Delsarte–Yudin and Cohn–Woo three-point bounds for 18 particles on the sphere S² with the Riesz repulsion 1/r²

N = 18 classical particles lie on the unit sphere in ℝ³, and r is the chord between two. The energy E sums 1/r² over all 153 pairs, and E₀ is its minimum.

Bounds are rounded outwards (lower ones down, upper ones up) after allowing for numerical error, which can move even a round value. The percentages that pairs and triples leave or close come from the printed bounds, and shares of the slack are rounded so that they add up.

With t = x·y = 1 − r²/2, a pair has f(t) = 1/(2 − 2t). The zonal polynomials of S² are P₁ = t, P₂ = (3t² − 1)/2, P₃ = (5t³ − 3t)/2, P₄ = (35t⁴ − 30t² + 3)/8, P₅ = (63t⁵ − 70t³ + 15t)/8, P₆ = (231t⁶ − 315t⁴ + 105t² − 5)/16, P₇ = (429t⁷ − 693t⁵ + 315t³ − 35t)/16, … By the addition theorem, each structure factor S_k = 1 + (1/9) Σ_pairs P_k(t) is a sum of squares. For h = Σ c_k P_k,
E = 162 c₀ − 9 h(1) + Σ_pairs (f − h) + 9 Σ_(k≥1) c_k S_k,
so E₀ ≥ 162 c₀ − 9 h(1) if h ≤ f and c₁, c₂, … ≥ 0.

Where should h touch f? The uniform moments are ⟨t^j⟩ = 0, 1/3, 0, 1/5, 0, 1/7, 0, … If S₁ to S_m vanished, a particle's 17 partners would have Σ t^j = 18⟨t^j⟩ − 1 = −1, 5, −1, 13/5, −1, 11/7, −1, … up to j = m. Rule m, the Gauss or Radau quadrature for these sums, puts w partners at each root t of a polynomial. As f's derivatives are nonnegative, its Hermite interpolant there is an h ≤ f. Each has c_k ≥ 0, and proves E₀ ≥ 9 Σ w f. The last column is the rule's own 1 + Σ w P_(m+1)(t), which no real configuration can make negative. All entries are calculated from the unrounded t and w.
m | polynomial | t (w) | f(t) | lower bound | S_(m+1)
1 | 17t + 1 | −1/17 (17) | 0.4722 | 72.2 | −7.4
2 | (t + 1)(4t − 1) | −1 (4.2), 1/4 (12.8) | 0.2500, 0.6667 | 86.2 | −7.5
3 | 7t² + t − 2 | −0.611 (8.3), 0.468 (8.7) | 0.3104, 0.9396 | 96.74 | −4.5
4 | (t + 1)(5t² − t − 1) | −1 (1.8), −0.358 (8.39), 0.558 (6.81) | 0.2500, 0.3681, 1.132 | 101.24 | −3.8
5 | 15t³ + 5t² − 7t − 1 | −0.809 (4.26), −0.135 (7.15), 0.610 (5.59) | 0.2765, 0.4405, 1.283 | 103.499 | −1.3
6 | (t + 1)(35t³ + 5t² − 15t − 1) | −1 (0.75), −0.698 (4.46), −0.066 (6.48), 0.621 (5.3) | 0.2500, 0.2944, 0.4691, 1.320 | 103.874 | 2.1
At m = 7, 35t⁴ + 70t³ − 30t − 3 has a root outside (−1, 1). Rule 6 has S₈ = 6.0, S₉ = −1.8, S₁₀ = −0.20, S₁₁ = 0.53, S₁₂ = 0.90. Imposing S_k ≥ 0 up to k = 22 gives 103.973.

For an explicit h of degree 6, round the nodes to −1, −0.7, −0.7, −0.1, −0.1, 0.6, 0.6 (doubled where h is tangent). Calculated unrounded and shown to 5 decimals, f's divided differences are
order 0: 0.25, 0.29412, 0.29412, 0.45455, 0.45455, 1.25, 1.25
order 1: 0.14706, 0.17301, 0.26738, 0.41322, 1.13636, 3.125
order 2: 0.08651, 0.15728, 0.24307, 1.03306, 2.84091
order 3: 0.07864, 0.14298, 0.60768, 2.58264
order 4: 0.07149, 0.35746, 1.5192
order 5: 0.17873, 0.89365
order 6: 0.44682
h = 0.25 + 0.14706(t + 1) + 0.08651(t + 1)(t + 0.7) + 0.07864(t + 1)(t + 0.7)² + 0.07149(t + 1)(t + 0.7)²(t + 0.1) + 0.17873(t + 1)(t + 0.7)²(t + 0.1)² + 0.44682(t + 1)(t + 0.7)²(t + 0.1)²(t − 0.6)
= 0.49921 + 0.48303t + 0.40004t² + 0.44325t³ + 0.90259t⁴ + 1.07238t⁵ + 0.44682t⁶
= 0.87691 + 1.20858 P₁ + 0.99523 P₂ + 0.65391 P₃ + 0.34558 P₄ + 0.13618 P₅ + 0.03095 P₆.
Here f − h = (t + 1)(t + 0.7)²(t + 0.1)²(t − 0.6)² f⁽⁷⁾(ξ)/5040 ≥ 0, h(1) = 4.2473 and E₀ ≥ 103.83.

Could real particles follow rule 6? Call its shells A, B, C, D. The polynomials ℓ_a = Σ ℓ_ak P_k that are 1 on shell a and 0 on the others are −0.0417 − 0.375 P₁ − 0.2083 P₂ − 0.875 P₃, 0.4262 + 0.0151 P₁ + 1.1775 P₂ + 1.5886 P₃, 0.184 − 0.5997 P₁ − 1.7695 P₂ − 0.9858 P₃, 0.4315 + 0.9596 P₁ + 0.8003 P₂ + 0.2722 P₃. Sums of their products would be uniform averages, so a pair in shell c, at t, would carry 18 Σ ℓ_ak ℓ_bk P_k(t)/n_k − ℓ_a(1)δ_bc − ℓ_b(1)δ_ac triangles with the other sides a and b, where n_k = 1, 3, 5, 7 counts harmonics. The table uses the unrounded t and ℓ, and takes each triangle on one of its sides.
ab on c | Gram determinant | count
AA on A | −4 | 0.375
AB on A | −2.884 | −0.802
AC on A | −1.136 | 0.793
AD on A | −0.144 | −0.616
BB on A | −1.95 | 1.771
BC on A | −0.584 | −2.008
BD on A | −0.006 | 5.504
CC on A | −0.017 | 7.225
CD on A | −0.308 | 0.473
DD on A | −1.543 | −0.058
BB on B | −1.143 | −0.717
BC on B | −0.043 | 2.096
BD on B | 0.245 | 1.788
CC on B | 0.498 | 2.199
CD on B | 0.18 | 2.526
DD on B | −0.798 | 0.064
CC on C | 0.986 | 1.492
CD on C | 0.611 | 1.641
DD on C | 0.173 | 1.868
DD on D | 0.322 | 1.974
The count is negative for AB on A, AD on A, BC on A, DD on A and BB on B. The count is positive, although a negative determinant forbids the triangle, for AA on A, AC on A, BB on A, BD on A, CC on A, CD on A, BC on B and DD on B.

For three distinct particles x, y, z let u = x·y, v = x·z, p = y·z − uv and q = (1 − u²)(1 − v²). The zonal polynomials of the azimuths about x become Q₀ = 1, Q₁ = p, Q₂ = 2p² − q, Q₃ = 4p³ − 3pq, Q₄ = 8p⁴ − 8p²q + q², Q₅ = 16p⁵ − 20p³q + 5pq², … Averaged over triples, M_k[i, j] = 16⟨u^i v^j Q_k⟩ + ⟨u^(i+j) (1 − u²)^k⟩ is positive semidefinite, by the same addition theorem, and the Gram determinant requires q ≥ p². A semidefinite program adds this up to total degree D, and interval arithmetic verifies its bound.
D | moments | nearest shells t (w) with w > 0.06, uncertified | lower bound | seconds
12 | 101 | …, −0.3 (0.5), −0.2 (3), 0.04 (3.6), 0.55 (0.2), 0.63 (5) | 103.988 | 0.8
14 | 146 | …, −0.24 (2.8), −0.004 (4), 0.27 (0.3), 0.6 (3.1), 0.66 (2.1) | 104.095 | 2.2
16 | 203 | …, −0.21 (3.4), 0.04 (3.3), 0.47 (0.7), 0.63 (4.3), 0.7 (0.4) | 104.166 | 16

The best of 1000 numerical descents has, numerically, the point group D4d, 3 kinds of site (8 + 8 + 2) and the Delaunay coordinations 4 (×2), 5 (×8), 6 (×8), with t from −1 to 0.674. Its verified energy gives 104.166 ≤ E₀ ≤ 104.315. Pairs alone leave 0.33% of the upper bound. Triples close 4.4% of that at D = 12, 35.7% at D = 14 and 56.4% at D = 16, leaving 0.14%.

At D = 14 the gain over pairs (uncertified) falls to 93% without q ≥ p², 95% without M₀, under 1% without M₁, 31% without M₂, 30% without M₃, 87% without M₄ and 87% without M₅. These tests don't cover the other constraints. At D = 16, S₁ to S₁₀ are 0, 0.0014, 0, 0.0029, 0.00031, 0.047, 3.1, 3.1, 0.41, 0 in the relaxed optimum (where 0 means under 10⁻⁴) and 0, 0.00020, 0, 0.011, 0.0043, 0.059, 3.5, 2.2, 0.58, 0.61 in the trial. On the trial, the certificate's slack comes from penalized triangles (69%), the S_k (11%), M₁ (8%) and smaller terms (12%). No pair's slack can exceed the gap, so interval bounds on it show that a ground state has every r ≥ 0.49.